Local energies for the quantum dimer model on a graph of ten sites and 18 bonds

The bonds ⟨ij⟩ are 1–2, 1–3, 2–3, 2–4, 3–4, 3–5, 3–6, 4–6, 4–7, 5–6, 5–8, 6–7, 6–8, 6–9, 7–9, 8–9, 8–10, 9–10. The states are the coverings of all sites by disjoint bonds. Each way of re-pairing two dimers has amplitude −t, and adds v to the energy of the covering that allows it. Enclose the lowest eigenvalue E₀ for
  (a) t = 1; v = −4
  (b) t = 1; v = −3
  (c) t = 2; v = 5

Bounds are rounded outwards (lower ones down, upper ones up). Percentages come from the rounded numbers as printed.

(a) No off-diagonal element is positive, so by Perron–Frobenius some ground state is nonnegative and has every symmetry. The amplitudes are ψ₁ on [1–2 3–4 5–6 7–9 8–10], ψ₂ on [1–2 3–4 5–8 6–7 9–10], ψ₃ on [1–2 3–5 4–6 7–9 8–10], ψ₄ on [1–2 3–5 4–7 6–8 9–10], ψ₅ on [1–2 3–5 4–7 6–9 8–10], ψ₆ on [1–2 3–6 4–7 5–8 9–10], ψ₇ on [1–3 2–4 5–6 7–9 8–10], ψ₈ on [1–3 2–4 5–8 6–7 9–10]. On the amplitudes, H acts as
  (Hψ)₁ = −8ψ₁ − ψ₃ − ψ₇
  (Hψ)₂ = −8ψ₂ − ψ₆ − ψ₈
  (Hψ)₃ = −ψ₁ − 8ψ₃ − ψ₅
  (Hψ)₄ = −8ψ₄ − ψ₅ − ψ₆
  (Hψ)₅ = −ψ₃ − ψ₄ − 8ψ₅
  (Hψ)₆ = −ψ₂ − ψ₄ − 8ψ₆
  (Hψ)₇ = −ψ₁ − 4ψ₇
  (Hψ)₈ = −ψ₂ − 4ψ₈
The row sums are −10, −10, −10, −10, −10, −10, −5, −5, so E₀ ≥ −10 (Gershgorin).

For any positive ψ, the lowest level is a weighted average of the entry-by-entry ratios Hψ/ψ, as the overlap of ψ with that nonnegative ground state shows. So the least ratio is a lower bound (Barta), while ⟨H⟩ is an upper bound. ψ = (10, 10, 16, 19, 19, 16, 2, 2) gives Hψ = (−98, −98, −157, −187, −187, −157, −18, −18), with ratios of about −9.8, −9.8, −9.81, −9.84, −9.84, −9.81, −9, −9. The least gives E₀ ≥ −187/19 ≥ −9.8422, and ⟨H⟩ = (−980 − 980 − 2512 − 3553 − 3553 − 2512 − 36 − 36)/(100 + 100 + 256 + 361 + 361 + 256 + 4 + 4) = −7081/721 ≤ −9.8210.

ψ = (17, 17, 28, 34, 34, 28, 3, 3) gives Hψ = (−167, −167, −275, −334, −334, −275, −29, −29), with ratios of about −9.82, −9.82, −9.82, −9.82, −9.82, −9.82, −9.67, −9.67. The least gives E₀ ≥ −167/17 ≥ −9.8236, and ⟨H⟩ = (−2839 − 2839 − 7700 − 11356 − 11356 − 7700 − 87 − 87)/(289 + 289 + 784 + 1156 + 1156 + 784 + 9 + 9) ≤ −9.8221.

Hence −9.8236 ≤ E₀ ≤ −9.8221, a gap of 0.082% of the trial energy's depth below the best unsymmetrized configuration (at −8). Numerically (uncertified) E₀ ≈ −9.82218, so the lower bound has 95% of the slack.

(b) Now
  (Hψ)₁ = −6ψ₁ − ψ₃ − ψ₇
  (Hψ)₂ = −6ψ₂ − ψ₆ − ψ₈
  (Hψ)₃ = −ψ₁ − 6ψ₃ − ψ₅
  (Hψ)₄ = −6ψ₄ − ψ₅ − ψ₆
  (Hψ)₅ = −ψ₃ − ψ₄ − 6ψ₅
  (Hψ)₆ = −ψ₂ − ψ₄ − 6ψ₆
  (Hψ)₇ = −ψ₁ − 3ψ₇
  (Hψ)₈ = −ψ₂ − 3ψ₈
The row sums are −8, −8, −8, −8, −8, −8, −4, −4, so E₀ ≥ −8.

ψ = (11, 11, 17, 20, 20, 17, 3, 3) gives Hψ = (−86, −86, −133, −157, −157, −133, −20, −20), with ratios of about −7.82, −7.82, −7.82, −7.85, −7.85, −7.82, −6.67, −6.67. The least gives E₀ ≥ −7.85, and ⟨H⟩ = (−946 − 946 − 2261 − 3140 − 3140 − 2261 − 60 − 60)/(121 + 121 + 289 + 400 + 400 + 289 + 9 + 9) = −6407/819 ≤ −7.8229.

ψ = (33, 33, 53, 64, 64, 53, 7, 7) gives Hψ = (−258, −258, −415, −501, −501, −415, −54, −54), with ratios of about −7.82, −7.82, −7.83, −7.83, −7.83, −7.83, −7.71, −7.71. The least gives E₀ ≥ −415/53 ≥ −7.8302, and ⟨H⟩ = (−8514 − 8514 − 21995 − 32064 − 32064 − 21995 − 378 − 378)/(1089 + 1089 + 2809 + 4096 + 4096 + 2809 + 49 + 49) = −8993/1149 ≤ −7.8268.

Hence −7.8302 ≤ E₀ ≤ −7.8268, a gap of 0.19% of the trial energy's depth below the best unsymmetrized configuration (at −6). Numerically E₀ ≈ −7.82684, so the lower bound has 99% of the slack.

(c) Now
  (Hψ)₁ = 10ψ₁ − 2ψ₃ − 2ψ₇
  (Hψ)₂ = 10ψ₂ − 2ψ₆ − 2ψ₈
  (Hψ)₃ = −2ψ₁ + 10ψ₃ − 2ψ₅
  (Hψ)₄ = 10ψ₄ − 2ψ₅ − 2ψ₆
  (Hψ)₅ = −2ψ₃ − 2ψ₄ + 10ψ₅
  (Hψ)₆ = −2ψ₂ − 2ψ₄ + 10ψ₆
  (Hψ)₇ = −2ψ₁ + 5ψ₇
  (Hψ)₈ = −2ψ₂ + 5ψ₈
The row sums are 6, 6, 6, 6, 6, 6, 3, 3, so E₀ ≥ 3.

ψ = (1, 1, 1, 1, 1, 1, 2, 2) gives Hψ = (4, 4, 6, 6, 6, 6, 8, 8), with ratios 4, 4, 6, 6, 6, 6, 4, 4. The least gives E₀ ≥ 4, and ⟨H⟩ = (4 + 4 + 6 + 6 + 6 + 6 + 16 + 16)/(1 + 1 + 1 + 1 + 1 + 1 + 4 + 4) = 32/7 ≤ 4.5715.

ψ = (8, 8, 4, 3, 3, 4, 19, 19) gives Hψ = (34, 34, 18, 16, 16, 18, 79, 79), with ratios of about 4.25, 4.25, 4.5, 5.33, 5.33, 4.5, 4.16, 4.16. The least gives E₀ ≥ 79/19 ≥ 4.1578, and ⟨H⟩ = (272 + 272 + 72 + 48 + 48 + 72 + 1501 + 1501)/(64 + 64 + 16 + 9 + 9 + 16 + 361 + 361) = 631/150 ≤ 4.2067.

Hence 4.1578 ≤ E₀ ≤ 4.2067, a gap of 6.2% of the trial energy's depth below the best unsymmetrized configuration (at 5). Numerically E₀ ≈ 4.1943, so the lower bound has 75% of the slack.